Temple and Lehmann bounds for a Woods–Saxon well in the p wave

In the continuum in three dimensions, H = −21∇² + V(r), in MeV and fm, with V(r) = −50/(1 + e^((r − 5.5)/0.5)). Bound the lowest level E with ℓ = 1, using N-term polynomials in r times r² e^(−0.7r) or in r² times r² e^(−0.1r²) as reduced radial functions. Errors are relative to the binding energy.

Bounds are rounded outwards (lower ones down, upper ones up), and Temple's parameter ρ is rounded down. Errors and the gap come from the printed numbers.

Temple's bound, E ≥ ⟨H⟩ − σ²/(ρ − ⟨H⟩) with σ² = ⟨H²⟩ − ⟨H⟩², follows from (H − E)(H − ρ) ≥ 0. It needs a ρ above ⟨H⟩ and no higher than the rest of this sector's spectrum. Interval arithmetic shows V + 42/r² ≥ −0.33 + 0.945/sinh²(0.15r) − 66.7926 sech²(0.15r). That Pöschl–Teller potential, a constant plus 21[α²s(s − 1)/sinh²(αr) − α²b(b + 1) sech²(αr)] with α = 0.15, s = 2 and b = 11.4, adds 21[−α²(b − s − 2n)²] to that constant for n nodes. It therefore has its second level at −0.33 + 21[−(0.15·7.4)²] ≈ −26.204, so take ρ = −27. For reference, node counting gives −36.36247 < E < −36.36246. The tables give the N-term Ritz upper bound, that state's variance and Temple bound, and Lehmann's lower bound. Brackets give errors from the middle of the node count's interval.

For u = r² e^(−0.7r), Hu/u = 58.8/r − 10.29 − 50/(1 + e^(2r − 11)). ⟨1/r⟩ = 7/20 = 0.35 and ⟨1/(1 + e^(2r − 11))⟩ ≈ 0.857058, so ⟨H⟩ ≈ −32.5629. The square is 3457.44/r² − 1210.104/r + 105.8841 − 5880/(r(1 + e^(2r − 11))) + 1029/(1 + e^(2r − 11)) + 2500/(1 + e^(2r − 11))², so ⟨H²⟩ ≈ 564.7 − 423.5 + 105.9 − 1913.9 + 881.9 + 2015.0 ≈ 1230.1 and σ² ≈ 169.8. Temple subtracts 169.8/5.563 ≈ 30.52.
With u normalized and ru added, the matrices of 1, H and H² are S ≈ [[1, 3.57143], [3.57143, 15.3061]], H ≈ [[−32.5629, −112.613], [−112.613, −408.246]] and G ≈ [[1230.1, 4105.23], [4105.23, 14720.4]]. From the unrounded entries, Ritz's equation is λ² + 40.0945λ + 239.933 ≈ 0. Lehmann's bound, the best Temple bound in the span, is the root below ρ of det(G − ρH − λ(H − ρS)), here λ² + 54.0049λ − 565.760 ≈ 0.
N | Ritz | its σ² | its Temple bound | Lehmann
1 | −32.56 (10%) | 169.8 | −63.1 (74%) | −63.1 (74%)
2 | −32.773 (9.9%) | 182.0 | −64.3 (77%) | −63.0 (73%)
3 | −35.0 (3.7%) | 56.9 | −42.2 (16%) | −42.1 (16%)
4 | −35.76 (1.7%) | 59.6 | −42.6 (17%) | −40.0 (10%)
6 | −36.10 (0.72%) | 15.8 | −37.9 (4.2%) | −37.8 (4.0%)
8 | −36.22 (0.39%) | 20.7 | −38.5 (5.9%) | −37.4 (2.9%)
At N = 8 (2.7 s), the Ritz state's innermost 1% of probability carries 56% of σ², and its outermost 1% carries 12%.

For u = r² e^(−0.1r²), Hu/u = 21 − 0.84r² − 50/(1 + e^(2r − 11)). ⟨r²⟩ = 25/2 = 12.5 and ⟨1/(1 + e^(2r − 11))⟩ ≈ 0.930813, so ⟨H⟩ ≈ −36.04065. The square is 441 − 35.28r² + 0.7056r⁴ − 2100/(1 + e^(2r − 11)) + 84r²/(1 + e^(2r − 11)) + 2500/(1 + e^(2r − 11))², so ⟨H²⟩ ≈ 441.0000 − 441.0000 + 154.3500 − 1954.7072 + 892.7497 + 2220.0812 ≈ 1312.4737 and σ² ≈ 13.545. Temple subtracts 13.545/9.0406 ≈ 1.498.
Adding r²u gives S ≈ [[1, 12.5], [12.5, 218.75]], H ≈ [[−36.0406, −452.649], [−452.649, −6582.45]] and G ≈ [[1312.47, 16640.5], [16640.5, 226091]]. From the unrounded entries, Ritz's equation is λ² + 50.4020λ + 517.519 ≈ 0. Lehmann's is λ² + 49.1108λ + 435.698 ≈ 0.
N | Ritz | its σ² | its Temple bound | Lehmann
1 | −36.04 (0.89%) | 13.5 | −37.6 (3.4%) | −37.6 (3.4%)
2 | −36.04 (0.89%) | 13.9 | −37.6 (3.4%) | −37.5 (3.1%)
3 | −36.300 (0.17%) | 4.22 | −36.76 (1.1%) | −36.75 (1.1%)
4 | −36.344 (0.051%) | 1.71 | −36.53 (0.46%) | −36.52 (0.43%)
6 | −36.3576 (0.013%) | 0.553 | −36.417 (0.15%) | −36.415 (0.14%)
8 | −36.3610 (0.0040%) | 0.233 | −36.386 (0.065%) | −36.386 (0.065%)
At N = 8 (2.8 s), the Ritz state's innermost 1% of probability carries 9% of σ², and its outermost 1% carries 25%. The node count's ρ = −15.5 would take Lehmann's bound to −36.3688 (0.017%).

With ρ = −27, the tables give at best −36.386 ≤ E ≤ −36.3610, a gap of 0.069%.